Moment hierarchy for the mixed-spin (2, 1/2) Heisenberg model on the two-sublattice sodalite net

Spins 2 (A sites) and 1/2 (B sites) sit on the infinite sodalite net (the edges of packed truncated octahedra). Its 3D cell has twelve sites (A1 to A6, B1 to B6), and B2(0,−1,0) is B2 shifted by (0,−1,0) cells. Each cell's 24 bonds are equivalent, with J = 1: A1–B1, A1–B2, A1–B3, A1–B6, A2–B1, A2–B2(0,−1,0), A2–B3, A2–B6(0,−1,0), A3–B1, A3–B3(−1,0,0), A3–B4, A3–B5(0,−1,0), A4–B2(−1,0,−1), A4–B4, A4–B5, A4–B6(−1,0,0), A5–B1(0,0,−1), A5–B3(−1,0,−1), A5–B4, A5–B5(0,−1,0), A6–B2(0,0,−1), A6–B4, A6–B5, A6–B6.
H = Σ J Sᵢ·Sⱼ counts each bond once, with ħ = 1. Bound the ground-state energy per site, e.

Bounds and proved ranges are rounded outwards (lower ends down, upper ends up). Gaps and percentages come from the printed numbers.

Let c be the mean of ⟨S·S⟩ over the bonds. Then e = 2c. Squares give a first bound. Their four-spin terms cancel by S×S = iS, and an unbonded pair is given its extreme S·S.
Let S be B1's spin, and L the sum over A1, A2, A3, A5(0,0,1). For U = −9S − 0.5 L + iS×L and V = 4.5 + S·L,
  0 ≤ U†·U + V² = 81 + 34S·L + L².
On average S·L = 4c and L² ≤ 72, so 136c ≥ −153.
Multiplying by 1/68 gives e ≥ −2.2500.

Any state bounds e from above. These repeat a unit along the given cell vectors, perhaps with commuting or disjoint gates on top, so that interval arithmetic can evaluate them on the infinite lattice.
optimized unit | repeated by | e ≤
twelve unentangled spins | (1,0,0) (0,1,0) (0,0,1) | −2 + 10⁻⁶
twelve spins with 24 commuting gates exp(−iθSᶻSᶻ), one a bond, in local axes | (1,0,0) (0,1,0) (0,0,1) | −2.2098
one 8-site and one 4-site cluster | (1,0,0) (0,1,0) (0,0,1) | −2.1206
three 8-site clusters joined by two 3-site and eight 2-site gates | (1,0,0) (0,1,1) (0,1,−1) | −2.1761

The matrix ⟨P†Q⟩ over any list of operators is positive semidefinite in every state. A ground state averaged over symmetries keeps its energy, so entries can be equated under translations and 48 point operations, and many vanish or coincide by spin symmetries and time reversal. Optimizing over the remaining entries, or moments, is a semidefinite program, whose dual certificate is verified in interval arithmetic. Lists are centred on A1 and B1, with 1 included, and reach is the sum of an operator's sites' distances from the centre, in bonds. For example, with A1, B1, B2 as sites 0 to 2, the matrix's real part, summed over components, includes
P \ Q | S₀ | S₁ | S₂ | iS₀×S₁ | iS₀×S₂
S₀ | 6 | c | c | −c | −c
S₁ | c | 3/4 | ⟨S₁·S₂⟩ | c | 0
S₂ | c | ⟨S₁·S₂⟩ | 3/4 | 0 | c
iS₀×S₁ | −c | c | 0 | 3 − (1/2)c | 6⟨S₁·S₂⟩ − Re⟨(S₀·S₁)(S₀·S₂)⟩
iS₀×S₂ | −c | 0 | c | 6⟨S₁·S₂⟩ − Re⟨(S₀·S₁)(S₀·S₂)⟩ | 3 − (1/2)c

rung | operators added (how many at each centre) | moments | e ≥ | relative gap to −2.2098 | seconds
1 | Sᵢ to reach 1 (5+5) | 5 | −4.2427 | 92% | <0.1
2 | Sᵢ to reach 4 (69+69) | 88 | −4.2427 | 92% | <0.1
3 | Sᵢ·Sⱼ on bonds to reach 7 (96+96) | 268 | −2.5777 | 17% | 0.3
4 | Sᵢ×Sⱼ on bonds to reach 5 (44+44) | 415 | −2.3438 | 6.1% | 0.5
5 | rank-2 SᵢSⱼ on bonds to reach 5 (44+44) | 415 | −2.3438 | 6.1% | 0.7
6 | products of spins two steps apart to reach 2 (48+48) | 826 | −2.2298 | 0.91% | 1
7 | three-spin products to reach 4 (80+80) | 1370 | −2.2269 | 0.77% | 3
8 | Sᵢ×Sⱼ on bonds to reach 9 (180+180); rank-2 SᵢSⱼ on bonds to reach 7 (96+96); products of spins two steps apart to reach 4 (180+180); three-spin products to reach 5 (128+128) | 4213 | −2.2258 | 0.72% | 41
Rank 2 is the symmetric traceless part of the tensor product, and pairs two steps apart get all three products. Three-spin products live on connected triples, as Sᵢ(Sⱼ·Sₖ) and Sᵢ·(Sⱼ×Sₖ). The levels of a four-arm star require 4c ≥ −4.5, but rungs 1, 2, 3, 4 and 5 have −8.485, −8.485, −5.155, −4.688 and −4.688. Rung 6 has −4.460.

Starting from rung 7's −2.2269, each group of operators is either dropped or extended by one shell, and the extensions' gains were used to choose rung 8:
operators | e ≥ if dropped | next reach (how many) | moments | e ≥ if extended
Sᵢ | −2.2331 | 5 (121+121) | 1766 | −2.2269
Sᵢ·Sⱼ on bonds | −2.2272 | 9 (180+180) | 1696 | −2.2269
Sᵢ×Sⱼ on bonds | −2.2444 | 7 (96+96) | 1774 | −2.2264
rank-2 SᵢSⱼ on bonds | −2.2269 | 7 (96+96) | 1774 | −2.2269
products of spins two steps apart | −2.2295 | 4 (180+180) | 2238 | −2.2261
three-spin products | −2.2298 | 5 (128+128) | 2061 | −2.2267
Dropping Sᵢ×Sⱼ on bonds costs most, 0.0175 or 102% of that rung's gap. Of the extensions that were run, that of products of spins two steps apart gains most, 0.0008 or 4.7% of that rung's gap. Adding Sᵢ·Sⱼ on bonds gained 1.665 at first, but only 0.0003 of that is lost by dropping them now.

Rung 8 raises the −2.2500 worked out above to −2.2258, with a separate certificate that isn't printed. So −2.2258 ≤ e ≤ −2.2098, which is 0.2098 to 0.2258 below the unentangled state's −2. Quantum Monte Carlo on 768 sites at temperature 1/20 gives an uncertified −2.2229 ± 0.0004, 18% of the way from the lower bound to the upper. Minimizing and maximizing a mean under rung 7 and e ≤ −2.2098 bounds it too.
symmetry-averaged mean | rung 8, uncertified | proved range
S·S on A1–A2 (2 steps) | 3.916 | 3.744 to 3.977
S·S on A1–A3 (2 steps) | 3.872 | 3.715 to 3.946
S·S on A1–B4 (3 steps) | −0.891 | −0.991 to −0.778
S·S on A1–B1(1,0,0) (3 steps) | −0.892 | −0.990 to −0.768
S·S on A1–A4 (4 steps) | 3.836 | 3.475 to 3.943